Casimir bounds for Mn₁₀ as a 10-site fragment of the simple cubic lattice

All 10 sites are Mn³⁺ (s = 2). H = Σ J Sᵢ·Sⱼ over 12 bonds (model values, cm⁻¹):
J = 12 on 1–2, 1–4, 2–3, 2–6, 3–8, 4–6, 4–9, 5–6, 6–7, 6–8, 6–10, 9–10
Bound E₀, the lowest of its 9,765,625 energies, by splitting H into solvable pieces.

Bounds are rounded outwards (lower ones down, upper ones up). Gaps, the slack and its shares come from the printed numbers.

If H is a sum of pieces, E₀ is at least the sum of their lowest eigenvalues. S(A) sums the spins on the sites A, so S(A)² = Σ s(s+1) + 2Σ Sᵢ·Sⱼ. Two such spins of sizes a and b, coupled to c (written a ⊗ b → c), have S(A)·S(B) = [c(c+1) − a(a+1) − b(b+1)]/2. Images are under the 4 symmetries generated by (2 4)(3 9)(8 10) and (5 7).

Minimizing each bond, E₀ ≥ −12×12×2×(2 + 1) = −864. That would need S₆·S(2,4,5,7,8,10) = −6×6 = −36, below its minimum −26.

A star is a site with some of its neighbours. A linear program shares the couplings among stars:
  12 S₆·S(2,4,5,7,8,10) ≥ −12×2×(12 + 1) = −312
  12 S₁·S(2,4) ≥ −12×2×(4 + 1) = −120
  12 S₃·S(2,8) ≥ −12×2×(4 + 1) = −120; likewise S₉·S(4,10)
So E₀ ≥ −312 − 120 − 2×120 = −672. Bicliques such as S(1,6)·S(2,4) gain nothing.

Any state's mean energy bounds E₀ from above. A collinear state with 2, 4, 5, 7, 8, 10 down satisfies every bond and gives −12×48 = −576. In a coupled state Sᵢ acts as gᵢS(A) (projection theorem), with g = 1 at first. Joining A to B adds the energy K times the product S(A)·S(B), where K = Σ J gᵢgⱼ over the bonds between them:
  Align S(1,6) to 4: g = 1/2.
  Align S(2,7,8) to 6: g = 1/3.
  Align S(4,5,10) to 6: g = 1/3.
  S(4,5,10) with S₉, 6 ⊗ 2 → 4: product (20 − 42 − 6)/2 = −14, K = 2×12×(1/3) = 8, energy −112; g scales by (42 − 14)/20 = 7/5 and −2/5.
  S(2,7,8) with S₃, 6 ⊗ 2 → 4: product (20 − 42 − 6)/2 = −14, K = 2×12×(1/3) = 8, energy −112; g scales by (42 − 14)/20 = 7/5 and −2/5.
  S(2,3,7,8) with S(4,5,9,10), 4 ⊗ 4 → 8: product (72 − 20 − 20)/2 = 16, K = 0, energy 0; g scales by 1/2 and 1/2.
  S(1,6) with S(2,3,4,5,7,8,9,10), 4 ⊗ 8 → 4: product (20 − 20 − 72)/2 = −36, K = 8×12×(7/30)×(1/2) = 11.2, energy −403.2.
So E₀ ≤ −2×112 − 403.2 = −627.2, with S = 4.

method | certified E₀ | relative gap to −647.30
12 bonds | ≥ −864.00 | 33%
+ 70 stars | ≥ −672.00 | 3.8%
+ 3 bicliques | ≥ −672.00 | 3.8%
+ mixtures of S(A)², S(B)², S(A)·S(B) (0.3 s) | ≥ −672.00 | 3.8%
SDP, ⟨O†O⟩ ≥ 0 for O linear in the spins (22 moments, <0.1 s) | ≥ −864.01 | 33%
SDP, O quadratic (416 moments, 0.2 s) | ≥ −648.42 | 0.17%
collinear | ≤ −576.00 | 11%
coupled | ≤ −627.20 | 3.1%
matrix-product state (80 multiplets kept, S = 4, 1 s) | ≤ −647.30 | 0

Uncertified ⟨Sᵢ·Sⱼ⟩, averaged over images, in the matrix-product state (coupled state in brackets): −4.69 (−4.20) on 1–2, −4.62 (−4.67) on 2–3, −4.13 (−4.20) on 2–6, −4.98 (−4.67) on 3–8, −4.35 (−4.20) on 5–6, −4.20 (−4.20) on 6–8. The last split's slack, −647.3 + 672 = 24.7, divides among its pieces by how far their means in that state (from unrounded correlations) exceed their minima:
piece | mean | minimum | share with images
12 S₃·S(2,8) | −115.16 | −120 | 39%
12 S₆·S(2,4,5,7,8,10) | −304.4 | −312 | 31%
12 S₁·S(2,4) | −112.6 | −120 | 30%